Barta's bound for the XXZ model on an 8-site fragment of the face-centred cubic lattice

For 8 spins 1/2, H = Σ (−SᵢˣSⱼˣ − SᵢʸSⱼʸ + 2 SᵢᶻSⱼᶻ) over 14 bonds: 1–3, 1–4, 1–5, 1–6, 1–7, 2–4, 2–6, 3–7, 4–6, 4–7, 4–8, 5–6, 6–7, 7–8. Bound the lowest energy E with total Sᶻ = 0, and the step from E to the lowest energy with Sᶻ = 1.

Bounds are rounded outwards (lower ones down, upper ones up) unless marked “about”, and the stars' minima are rounded down. Errors and the step's range come from the printed bounds.

Every exchange element is −1/2, though the graph has odd loops, so E ≥ min Hψ/ψ for any ψ > 0 on the 70 configurations with 4 spins down. If a counts antiparallel bonds, ψ = 1 has Hψ/ψ = 7 − 1.5a. As a is at most 10 and averages 14×2×4×4/(8×7) = 8, −8 ≤ E ≤ −5.000.

Take ψ = tᵃ with t = 1.31. Exchanging an antiparallel bond's spins adds −½t^(the change in a) to the diagonal energy. The worst configuration at each a:
a | configurations | down spins of the worst | Hψ/ψ
10 | 8 | {3,4,5,6} | −3 − ½(1 + 4t⁻¹ + 2t⁻² + 2t⁻³ + t⁻⁴) ≥ −6.225
9 | 16 | {2,3,4,5} | −2 − ½(2t + 1 + 4t⁻¹ + 2t⁻²) ≥ −5.920
8 | 22 | {1,4,6,7} | −1 − ½(8t) ≥ −6.240
7 | 16 | {1,2,3,5} | −½(t³ + 2t² + 2t + 1 + t⁻¹) ≥ −5.032
6 | 8 | {1,2,5,6} | 1 − ½(t⁴ + 2t² + 2t + 1) ≥ −3.999
So E ≥ −6.240. Raising t worsens the row a = 8, and lowering it a = 10. Numerically, those values of a hold 20% and 36% of the true state's weight.

For comparison, a star of d bonds with Sᶻ = m has its lowest level at −Δ/4 − ½√((d+1)²/4 + (Δ² − 1)m²) if |m| ≤ (d − 1)/2, where Δ = 2 is the zz coupling. Its polarized states, at Δd/4, lie higher. H is half the sum of the stars of 2 and 5 bonds around every site, with the minima −0.5 − ½√(1.5² + 3×0.5²) and −0.5 − ½√(3² + 3×2²), so E ≥ ½(−4×1.367 − 4×2.792) = −8.318.

The eigenvector certifies −5.77892 ≤ E ≤ −5.77891. Barta's and Rayleigh's bounds, each optimized, with parameters counted after symmetry and errors relative to that upper end:
  tᵃ (1 parameter): −6.232 (7.8%) and −5.764 (0.26%)
  a factor per bond (3 parameters): −5.897 (2.0%) and −5.7743 (0.080%)
  + pairs at distance 2 (4 parameters): −5.897 (2.0%) and −5.7767 (0.038%)
  + all pairs (4 parameters): −5.897 (2.0%) and −5.7767 (0.038%)
Rayleigh's best t is about 1.464, and at its unrounded value Barta's bound is about −6.9.

With 3 spins down, such functions give [−5.669, −5.4711]. So by them alone the step lies between −5.669 + 5.7767 = 0.1077 and −5.4711 + 5.897 = 0.4259. That sector's eigenvector certifies [−5.47645, −5.47644], and the two eigenvectors narrow the difference to [0.30246, 0.30248].